Local energies for the spin-1/2 XXZ model on a graph of six sites and nine bonds

The bonds ⟨ij⟩ are 1–2, 1–3, 1–4, 2–3, 2–4, 3–4, 4–5, 4–6, 5–6. H = Σ J [Δ SᵢᶻSⱼᶻ − SᵢˣSⱼˣ − SᵢʸSⱼʸ], in the sector whose total Sᶻ is N below its maximum. Enclose the lowest eigenvalue E₀ for
  (a) N = 2; J = 4 on 5–6, 8 on 4–5, 4–6 and 16 elsewhere; Δ = 1
  (b) N = 2; J = 4; Δ = 0
  (c) N = 2; J = 4 on 5–6 and 8 elsewhere; Δ = −1/2

Bounds are rounded outwards (lower ones down, upper ones up). Percentages come from the rounded numbers as printed.

(a) No off-diagonal element is positive, so by Perron–Frobenius some ground state is nonnegative and has every symmetry. Up to the site permutations (1 2 3), (1 2) and (5 6), the amplitudes (with their weights) are ψ₁ on ↓↓↑↑↑↑ (3), ψ₂ on ↓↑↑↓↑↑ (3), ψ₃ on ↓↑↑↑↓↑ (6), ψ₄ on ↑↑↑↓↓↑ (2), ψ₅ on ↑↑↑↑↓↓ (1). The weight w counts the configurations that share an amplitude. H is symmetric for the squared norm Σ wψ², and ⟨H⟩ = Σ wψ(Hψ)/Σ wψ². On the amplitudes, H acts as
  (Hψ)₁ = −19ψ₁ − 16ψ₂
  (Hψ)₂ = −16ψ₁ − 27ψ₂ − 8ψ₃
  (Hψ)₃ = −4ψ₂ − 19ψ₃ − 8ψ₄
  (Hψ)₄ = −24ψ₃ − 3ψ₄ − 4ψ₅
  (Hψ)₅ = −8ψ₄ + 21ψ₅
The row sums are −35, −51, −31, −31, 13, so E₀ ≥ −51 (Gershgorin).

For any positive ψ, the lowest level is a weighted average of the entry-by-entry ratios Hψ/ψ, as the overlap of ψ with that nonnegative ground state shows. So the least ratio is a lower bound (Barta), while ⟨H⟩ is an upper bound. ψ = (2, 3, 1, 1, 1) gives Hψ = (−86, −121, −39, −31, 13), with ratios of about −43, −40.33, −39, −31, 13. The least gives E₀ ≥ −43, and ⟨H⟩ = (−516 − 1089 − 234 − 62 + 13)/(12 + 27 + 6 + 2 + 1) = −118/3 ≤ −39.3333.

ψ = (11, 15, 4, 3, 1) gives Hψ = (−449, −613, −160, −109, −3), with ratios of about −40.82, −40.87, −40, −36.33, −3. The least gives E₀ ≥ −613/15 ≥ −40.8667, and ⟨H⟩ = (−14817 − 27585 − 3840 − 654 − 3)/(363 + 675 + 96 + 18 + 1) ≤ −40.6756.

ψ = (50, 68, 17, 12, 2) gives Hψ = (−2038, −2772, −691, −452, −54), with ratios of about −40.76, −40.76, −40.65, −37.67, −27. The least gives E₀ ≥ −693/17 ≥ −40.7648, and ⟨H⟩ = (−305700 − 565488 − 70482 − 10848 − 108)/(7500 + 13872 + 1734 + 288 + 4) ≤ −40.7139.

Hence −40.7648 ≤ E₀ ≤ −40.7139, a gap of 0.17% of the trial energy's depth below the best unsymmetrized configuration (at −11). Numerically (uncertified) E₀ ≈ −40.7193, so the lower bound has 89% of the slack.

(b) Now
  (Hψ)₁ = −4ψ₁ − 4ψ₂
  (Hψ)₂ = −4ψ₁ − 4ψ₂ − 4ψ₃
  (Hψ)₃ = −2ψ₂ − 6ψ₃ − 2ψ₄
  (Hψ)₄ = −6ψ₃ − 2ψ₄ − 2ψ₅
  (Hψ)₅ = −4ψ₄
The row sums are −8, −12, −10, −10, −4, so E₀ ≥ −12.

ψ = (4, 6, 5, 5, 2) gives Hψ = (−40, −60, −52, −44, −20), with ratios −10, −10, −10.4, −8.8, −10. The least gives E₀ ≥ −52/5 = −10.4, and ⟨H⟩ = (−480 − 1080 − 1560 − 440 − 40)/(48 + 108 + 150 + 50 + 4) = −10.

ψ = (13, 19, 16, 14, 6) gives Hψ = (−128, −192, −162, −136, −56), with ratios of about −9.85, −10.11, −10.125, −9.71, −9.33. The least gives E₀ ≥ −81/8 = −10.125, and ⟨H⟩ = (−4992 − 10944 − 15552 − 3808 − 336)/(507 + 1083 + 1536 + 392 + 36) ≤ −10.0258.

ψ = (51, 77, 65, 54, 22) gives Hψ = (−512, −772, −652, −542, −216), with ratios of about −10.04, −10.03, −10.03, −10.04, −9.82. The least gives E₀ ≥ −512/51 ≥ −10.0393, and ⟨H⟩ = (−78336 − 178332 − 254280 − 58536 − 4752)/(7803 + 17787 + 25350 + 5832 + 484) ≤ −10.0292.

Hence −10.0393 ≤ E₀ ≤ −10.0292, a gap of 0.10% of the trial energy's depth below the best unsymmetrized configuration (at 0). Numerically E₀ ≈ −10.02931, so the lower bound has 99% of the slack.

(c) Now
  (Hψ)₁ = −(17/2)ψ₁ − 8ψ₂
  (Hψ)₂ = −8ψ₁ − (9/2)ψ₂ − 8ψ₃
  (Hψ)₃ = −4ψ₂ − (19/2)ψ₃ − 4ψ₄
  (Hψ)₄ = −12ψ₃ − (3/2)ψ₄ − 4ψ₅
  (Hψ)₅ = −8ψ₄ − (9/2)ψ₅
The row sums are −33/2, −41/2, −35/2, −35/2, −25/2, so E₀ ≥ −41/2.

ψ = (5, 6, 5, 5, 3) gives Hψ = (−181/2, −107, −183/2, −159/2, −107/2), with ratios of about −18.1, −17.83, −18.3, −15.9, −17.83. The least gives E₀ ≥ −183/10 = −18.3, and ⟨H⟩ = (−2715/2 − 1926 − 2745 − 795 − 321/2)/(75 + 108 + 150 + 50 + 9) = −873/49 ≤ −17.8163.

ψ = (16, 19, 16, 14, 9) gives Hψ = (−288, −683/2, −284, −249, −305/2), with ratios of about −18, −17.97, −17.75, −17.79, −16.94. The least gives E₀ ≥ −18, and ⟨H⟩ = (−13824 − 38931/2 − 27264 − 6972 − 2745/2)/(768 + 1083 + 1536 + 392 + 81) ≤ −17.8492.

ψ = (70, 82, 67, 58, 35) gives Hψ = (−1251, −1465, −2393/2, −1031, −1243/2), with ratios of about −17.87, −17.87, −17.86, −17.78, −17.76. The least gives E₀ ≥ −1251/70 ≥ −17.8715, and ⟨H⟩ = (−262710 − 360390 − 480993 − 119596 − 43505/2)/(14700 + 20172 + 26934 + 6728 + 1225) ≤ −17.8534.

Hence −17.8715 ≤ E₀ ≤ −17.8534, a gap of 0.14% of the trial energy's depth below the best unsymmetrized configuration (at −9/2). Numerically E₀ ≈ −17.8536, so the lower bound has 99% of the slack.